Heisenberg triangular-lattice fragment of six spins with a mode that stretches two bonds

With Pauli matrices X, Y, Z, and no cut-off on the quanta, whose energy is the unit,
H = h + a†a + gV(a + a†), g = 0.2,
h = 0.25(X₁X₂ + Y₁Y₂ + Z₁Z₂ + X₂X₃ + Y₂Y₃ + Z₂Z₃ + X₂X₄ + Y₂Y₄ + Z₂Z₄ + X₃X₄ + Y₃Y₄ + Z₃Z₄ + X₃X₅ + Y₃Y₅ + Z₃Z₅ + X₃X₆ + Y₃Y₆ + Z₃Z₆ + X₄X₅ + Y₄Y₅ + Z₄Z₅ + X₅X₆ + Y₅Y₆ + Z₅Z₆),
V = X₂X₄ + Y₂Y₄ + Z₂Z₄ + X₃X₅ + Y₃Y₅ + Z₃Z₅.
Enclose the lowest energy E.

Bounds are rounded outwards (lower ones down, upper ones up). Gaps come from the printed numbers.

h has the lowest level −2.578. With |A|² = A†A, dropping |a + gV|² leaves h − 0.04V² ≥ −3.180, where
V² = 6 − 2(X₂X₄ + Y₂Y₄ + Z₂Z₄ + X₃X₅ + Y₃Y₅ + Z₃Z₅) + 2(X₂X₃X₄X₅ + X₂Y₃X₄Y₅ + X₂Z₃X₄Z₅ + Y₂X₃Y₄X₅ + Y₂Y₃Y₄Y₅ + Y₂Z₃Y₄Z₅ + Z₂X₃Z₄X₅ + Z₂Y₃Z₄Y₅ + Z₂Z₃Z₄Z₅).
The bound ignores the commutators
C = [h, V] = −0.5i(X₁Y₂Z₄ − X₁Z₂Y₄ − Y₁X₂Z₄ + Y₁Z₂X₄ + Z₁X₂Y₄ − Z₁Y₂X₄ + X₂Y₃Z₅ − X₂Z₃Y₅ − Y₂X₃Z₅ + Y₂Z₃X₅ + Z₂X₃Y₅ − Z₂Y₃X₅ − X₂Y₄Z₅ + X₂Z₄Y₅ + Y₂X₄Z₅ − Y₂Z₄X₅ − Z₂X₄Y₅ + Z₂Y₄X₅),
D = [V, C] = −2(X₁X₂ + Y₁Y₂ + Z₁Z₂ − X₁X₄ − Y₁Y₄ − Z₁Z₄ + X₂X₃ + Y₂Y₃ + Z₂Z₃ + X₄X₅ + Y₄Y₅ + Z₄Z₅) + 4(X₂X₅ + Y₂Y₅ + Z₂Z₅) + 2(X₂X₃Y₄Y₅ + X₂X₃Z₄Z₅ − X₂Y₃Y₄X₅ − X₂Z₃Z₄X₅ − Y₂X₃X₄Y₅ + Y₂Y₃X₄X₅ + Y₂Y₃Z₄Z₅ − Y₂Z₃Z₄Y₅ − Z₂X₃X₄Z₅ − Z₂Y₃Y₄Z₅ + Z₂Z₃X₄X₅ + Z₂Z₃Y₄Y₅),
C†C = 4.5 − 0.5(X₁X₂ + Y₁Y₂ + Z₁Z₂ + X₁X₄ + Y₁Y₄ + Z₁Z₄ + X₂X₃ + Y₂Y₃ + Z₂Z₃ + X₃X₅ + Y₃Y₅ + Z₃Z₅ + X₄X₅ + Y₄Y₅ + Z₄Z₅) − X₁X₅ − Y₁Y₅ − Z₁Z₅ − X₂X₄ − Y₂Y₄ − Z₂Z₄ − X₂X₅ − Y₂Y₅ − Z₂Z₅ − X₃X₄ − Y₃Y₄ − Z₃Z₄ + X₁X₂X₄X₅ + Y₁Y₂Y₄Y₅ + Z₁Z₂Z₄Z₅ + X₂X₃X₄X₅ + Y₂Y₃Y₄Y₅ + Z₂Z₃Z₄Z₅ + 0.5(X₁X₂Y₄Y₅ + X₁X₂Z₄Z₅ + X₁Y₂X₄Y₅ + X₁Z₂X₄Z₅ + Y₁X₂Y₄X₅ + Y₁Y₂X₄X₅ + Y₁Y₂Z₄Z₅ + Y₁Z₂Y₄Z₅ + Z₁X₂Z₄X₅ + Z₁Y₂Z₄Y₅ + Z₁Z₂X₄X₅ + Z₁Z₂Y₄Y₅ − X₁X₃Y₄Y₅ − X₁X₃Z₄Z₅ + X₁Y₃Y₄X₅ + X₁Z₃Z₄X₅ + Y₁X₃X₄Y₅ − Y₁Y₃X₄X₅ − Y₁Y₃Z₄Z₅ + Y₁Z₃Z₄Y₅ + Z₁X₃X₄Z₅ + Z₁Y₃Y₄Z₅ − Z₁Z₃X₄X₅ − Z₁Z₃Y₄Y₅ + X₂X₃Y₄Y₅ + X₂X₃Z₄Z₅ + X₂Y₃X₄Y₅ + X₂Z₃X₄Z₅ + Y₂X₃Y₄X₅ + Y₂Y₃X₄X₅ + Y₂Y₃Z₄Z₅ + Y₂Z₃Y₄Z₅ + Z₂X₃Z₄X₅ + Z₂Y₃Z₄Y₅ + Z₂Z₃X₄X₅ + Z₂Z₃Y₄Y₅).

Eigenstates have ⟨[H, Va]⟩ = ⟨(C − V)a − gV²⟩ = 0. Adding cg times this and its adjoint turns the square into |a + g(1 − c)V − gcC|², and leaves h − g²[(1 + c²)V² − c(1 − c)D + c²C†C]. Its lowest level, a lower bound on E for any c, is at least −3.160 at c = 0.03, −3.150 at 0.05, −3.136 at 0.1, −3.137 at 0.15 and −3.153 at 0.2 (near the best of eleven values tried, 10 ms in all). For c = 0.1 the operator is
h − 0.0404V² + 0.0036D − 0.0004C†C.

The adiabatic bound works with the coordinate q = (a + a†)/2 instead. The zero-point energy of an oscillator of frequency κ gives a†a ≥ (1 − κ²)q² − (1 − κ)/2, and what is left can be minimized at each q. The lowest level of h + 0.4qV is concave in q, so it lies above its chords, and its slope is at most 2.4 in size. At q = −1.4, −1.2, …, 1.4 it is at least −3.363, −3.223, −3.087, −2.958, −2.837, −2.728, −2.639, −2.579, −2.58, −2.765, −3.149, −3.586, −4.039, −4.5, −4.965. With κ = 0.2 the worst piece is −1.71 − 2.325q + 0.96q² − 0.4, at q ≈ 1.211, so E ≥ −3.518. A finer and wider grid gives −3.517 at κ = 0.15, and a coherent state at q = 1.15 gives E ≤ −3.061.

Ritz gives −2.707 with 1 quantum, −2.868 with 2, −3.049 with 4 and −3.080820 with 8. From below, E ≥ x if every 64×64 pivot Fₙ = h + n − x − (n + 1)g²VFₙ₊₁⁻¹V is positive, where a completed square shows Fₙ ≥ n/2 for large n. With that and Ritz at 19 quanta, E is in [−3.0809050, −3.0809049] (70 ms). Relative to the shift from h's level (≈ 0.503) the gaps are 20% (square), 11% (commutator) and 87% (adiabatic).

uncertified means | h | V² | D | C†C
lowest level at c = 0 | −1.99 | 29.63 | 18.66 | 16.81
at c = 0.1 | −1.92 | 31.30 | 16.12 | 16.51
Ritz state, with ⟨a†a⟩ ≈ 1.3 | −1.78 | 33.52 | 9.93 | 15.53

As g varies, with the lower bounds on the left:
g | square | commutator (c) | adiabatic (κ) | E | coherent state
0.05 | −2.593 | −2.588 (0.25) | −2.616 (0.94) | [−2.585, −2.584] | −2.578
0.1 | −2.642 | −2.622 (0.25) | −2.712 (0.75) | [−2.606, −2.605] | −2.580
0.15 | −2.772 | −2.719 (0.2) | −2.925 (0.35) | [−2.669, −2.668] | −2.585
0.2 | −3.180 | −3.136 (0.1) | −3.517 (0.15) | [−3.081, −3.080] | −3.061
0.3 | −4.853 | −4.830 (0.05) | −5.282 (0.1) | [−4.804, −4.803] | −4.799
0.4 | −7.327 | −7.313 (0.03) | −7.785 (0.05) | [−7.297, −7.296] | −7.294